Is the ground state in a magnetic field rotationally symmetric?

(a) A particle in the plane has H = −∇² − BL + B²r²/4 + v, with L its angular momentum, B = 3 and v = r⁴/4 − 4r². Let E(m) be its lowest energy with L = m. Without a field the ground state has m = 0. Prove or refute that it still has.
(b) As in (a), with v = r⁴/2 − 4r².
(c) As in (a), with v = r⁴ − 4r².

Bounds are rounded outwards (lower ones down, upper ones up). Differences and percentages come from the rounded numbers as printed.

(a) For ψ = rᵐe^(imθ)f(r) with m ≥ 0, f is a radial function in 2m + 2 dimensions with V = v + B²r²/4 − mB, and E(−m) = E(m) + 2mB.

For m = 5, V = r⁴/4 − 7r²/4 − 15. Take f = φ = r² e^(−3r²/4), so that f′/φ = 2/r − 3r/2. Averaging over the normalized φ², ⟨rⁿ⁺²⟩/⟨rⁿ⟩ = (n + 16)/3, so ⟨1/r²⟩ = 3/14, ⟨r²⟩ = 16/3 and ⟨r⁴⟩ = 32. Then
  kinetic = ⟨9r²/4 − 6 + 4/r²⟩ = 12 − 6 + 6/7 = 48/7
  potential = ⟨r⁴/4 − 7r²/4 − 15⟩ = 8 − 28/3 − 15 = −49/3
and E(5) ≤ 48/7 − 49/3 = −199/21 < −9.47.

For m = 0, V = r⁴/4 − 7r²/4. For real W(r), integrating ‖ψ′ + Wψ‖² by parts gives H = A†A + U, with A = d/dr + W and U = V + div W − W², where div W = W′ + W/r (it is enough to treat ψ that vanish near r = 0). As A†A ≥ 0, E(0) ≥ inf U, and a number lies under U if the difference can be written with no negative term. With W = ar², U = (1/4 − a²)r⁴ − 7r²/4 + 3ar, and inf U is largest near a = 0.202. For W = r²/4,
  div W = 3r/4 and W² = r⁴/16
  U = 3r⁴/16 − 7r²/4 + 3r/4
  U + 21/8 = 3r⁴/16 − 7r²/4 + 3r/4 + 21/8 = (r − 2)²(3r²/16 + 3r/4 + 3/8) + (1/8)(r − 3)² ≥ 0
so E(0) ≥ −21/8 > −2.63.

So the claim is false. Uncertified, the levels for m = 0 to 5 are −1.490, −3.888, −5.764, −7.278, −8.510 and −9.508. The proved E(0) − E(5) ≥ −2.63 + 9.47 = 6.84 is 85% of the numerical difference.

(b) For m = 5, V = r⁴/2 − 7r²/4 − 15. Take f = φ = r² e^(−r²), so that f′/φ = 2/r − 2r. Averaging over the normalized φ², ⟨rⁿ⁺²⟩/⟨rⁿ⟩ = (n + 16)/4, so ⟨1/r²⟩ = 2/7, ⟨r²⟩ = 4 and ⟨r⁴⟩ = 18. Then
  kinetic = ⟨4r² − 8 + 4/r²⟩ = 16 − 8 + 8/7 = 64/7
  potential = ⟨r⁴/2 − 7r²/4 − 15⟩ = 9 − 7 − 15 = −13
and E(5) ≤ 64/7 − 13 = −27/7 < −3.85.

For m = 0, V = r⁴/2 − 7r²/4. With W = ar², U = (1/2 − a²)r⁴ − 7r²/4 + 3ar, and inf U is largest near a = 0.456. For W = r²/2,
  div W = 3r/2 and W² = r⁴/4
  U = r⁴/4 − 7r²/4 + 3r/2
  U + 1/2 = r⁴/4 − 7r²/4 + 3r/2 + 1/2 = r(r − 5/3)²(r/4 + 5/6) + (1/3)(r − 11/9)² + 1/486 ≥ 0
so E(0) ≥ −1/2 = −0.5.

So the claim is false. Uncertified, the levels for m = 0 to 5 are −0.018, −1.694, −2.788, −3.474, −3.838 and −3.931. The proved E(0) − E(5) ≥ −0.5 + 3.85 = 3.35 is 86% of the numerical difference.

(c) For m = 2, V = r⁴ − 7r²/4 − 6. The state f = e^(−ar²/2) has ⟨rⁿ⁺²⟩/⟨rⁿ⟩ = (n + 6)/(2a), and kinetic energy 3a. So ⟨H⟩ = 3a + 12/a² − 21/(4a) − 6, which has a minimum near a = 1.71, and a = 5/3 gives E(2) ≤ 5 + 108/25 − 63/20 − 6 = 17/100 = 0.17.

For m = 0, V = r⁴ − 7r²/4. With W = br² + a, U = (1 − b²)r⁴ − (2ab + 7/4)r² + 3br − a² + a/r, and inf U is largest near a = 0.110 and b = 0.829. For W = 5r²/6 + 5/48,
  div W = 5r/2 + 5/(48r) and W² = 25r⁴/36 + 25r²/144 + 25/2304
  U = 11r⁴/36 − 277r²/144 + 5r/2 − 25/2304 + 5/(48r)
  r(U − 7/8) = 11r⁵/36 − 277r³/144 + 5r²/2 − 2041r/2304 + 5/48 = (r − 1/4)²[(11/36)r(r − 1)² + (55/72)(r − 1251/880)² + 4573/337920] + 29r/3072 + 7/1024 ≥ 0
so E(0) ≥ 7/8 > 0.87.

So the claim is false. Uncertified, the levels for m = 0 to 4 are 1.015, 0.200, 0.020, 0.305 and 0.963. The proved E(0) − E(2) ≥ 0.87 − 0.17 = 0.7 is 70% of the numerical difference.